The head of the 2 ← 0 band of ¹²C³¹P

For the ²Σ⁺ state of ¹²C³¹P, with electron spin ignored, let ρ = r/(1.572 Å) > 0 be the scaled bond length and z = 1 − 1/ρ. At rotational quantum number J, in cm⁻¹,

H_J = 0.7887(−d²/dρ² + J(J + 1)/ρ²) + V, V = 484000z² − 444000z³ − 739000z⁴ + 40000z⁵ + 12000000z⁶.

The constant B = 0.7887 belongs to the reduced mass 8.6491 u. V was fitted to CCSD(T)/def2-TZVPP energies from 1.36 to 1.86 Å (rms error 5 cm⁻¹ about its unrounded minimum) and made to keep a single well outside that range; the rounded numbers define H_J.

Its eigenvalues are E(v, J), v = 0, 1, …. The R branch has lines R(J) = E(2, J + 1) − E(0, J). Find a J at which they stop rising and turn back, and prove it. All claims are about this model, not about experiment.

Bounds, including derived ones, are rounded outwards (lower ones down, upper ones up). Widths come from the rounded bounds, not all of which are printed.

An uncertified grid solution has rotational constants B₀ = 0.78579 and B₂ = 0.77407. With m = J + 1 the lines are then near 2426.73 + 1.55986m − 0.01172m², highest at J ≈ 65.55. The centrifugal term −4Dm³, with D = 0.7887²/484000 = 1.29×10⁻⁶, moves this to 62.9, and the grid's own lines peak at J = 62. A proof needs opposite signs for

R(62) − R(61) = E(2, 63) − E(2, 62) − E(0, 62) + E(0, 61),
R(63) − R(62) = E(2, 64) − E(2, 63) − E(0, 63) + E(0, 62).

Upper bounds alone decide neither. Sharp lower bounds up to v = 2 need a rough one on v = 3. Sturm's theorem gives V ≥ 374000z² on z < 1. This Kratzer potential has the exact levels 374000·(1 − g/n²), with g = 374000/0.7887 = 474198.047 and n = v + ½ + √(g + (J + ½)²). Hence E(3, 61) ≥ 6687 (n = 694.861192), E(3, 62) ≥ 6782 (n = 694.950864), E(3, 63) ≥ 6878 (n = 695.041971) and E(3, 64) ≥ 6976 (n = 695.134511).

At J = 63, the 3 functions ρ^(770.2 + k) exp(−760ρ), k = 0, 1, 2, have Ritz values θ = 3763.23, 4960.54, 6143.24, rounded up. The residuals (H − θᵢ)φᵢ of the Ritz vectors have the Gram matrix

G ≈ [345.4, −94.91, 6.191; −94.91, 1362, −317.3; 6.191, −317.3, 3263].

The distances to 6878 are d = 3115, 1917, 734.8. Lehmann's lower bounds are the eigenvalues of the matrix form of Temple's formula,

θᵢδᵢⱼ − Gᵢⱼ/√(dᵢdⱼ) ≈ [3763.12, 0.04, −0.004; 0.04, 4959.82, 0.27; −0.004, 0.27, 6138.80],

namely E(0, 63) ≥ 3763.11, E(1, 63) ≥ 4959.82 and E(2, 63) ≥ 6138.79.

The table's first two rows take their upper bounds from ρ^770.2 to ρ^772.2, times exp(−760ρ), and each later row adds one power at either end. Widths of enclosures are relative to 2B = 1.5774, the spacing of lines near the band's origin. Bounds that are not printed are kept to 6 decimals. Lehmann's times leave out optimizing the Kratzer potential and the exponents.

lower bounds | width of E(0, 63) | width of E(2, 63) | R(62) − R(61) | R(63) − R(62) | time
Kratzer | 4700% | 20500% | [−397, 398] | [−397, 398] | 200 ms
Lehmann, 3 functions | 7.6% | 282% | [−4.7, 4.7] | [−4.7, 4.7] | 20 ms
Lehmann, 5 functions | 0.0033% | 275% | [−4.4, 4.4] | [−4.4, 4.4] | 20 ms
Lehmann, 7 functions | 6.3×10⁻⁵% | 0.27% | [0.0125, 0.0211] | [−0.0137, −0.0052] | 30 ms
Lehmann, 9 functions | 6.3×10⁻⁵% | 0.022% | [0.01638, 0.01706] | [−0.00988, −0.00914] | 40 ms
Lehmann, 11 functions | 6.3×10⁻⁵% | 0.00019% | [0.016731, 0.016739] | [−0.009500, −0.009493] | 40 ms

Both signs are first decided with 7 functions. The last row gives

J | E(0, J) | E(2, J + 1) | R(J)
61 | [3569.203558, 3569.203559] | [6046.088987, 6046.088990] | [2476.885428, 2476.885432]
62 | [3665.412864, 3665.412865] | [6142.315028, 6142.315031] | [2476.902163, 2476.902167]
63 | [3763.133324, 3763.133325] | [6240.025992, 6240.025994] | [2476.892667, 2476.892670]

So the R branch of ¹²C³¹P turns back at J = 62, about 50.2 cm⁻¹ above the band's origin. The rigid estimate 65.55 is 4 lines too late, and the corrected one, 62.9, is 1 line too late.

Gaps and ratios use the printed bounds unless stated. Intermediate decimals and uncertified values are each rounded from full precision, but the formula for the lines and both estimates of J use the printed constants.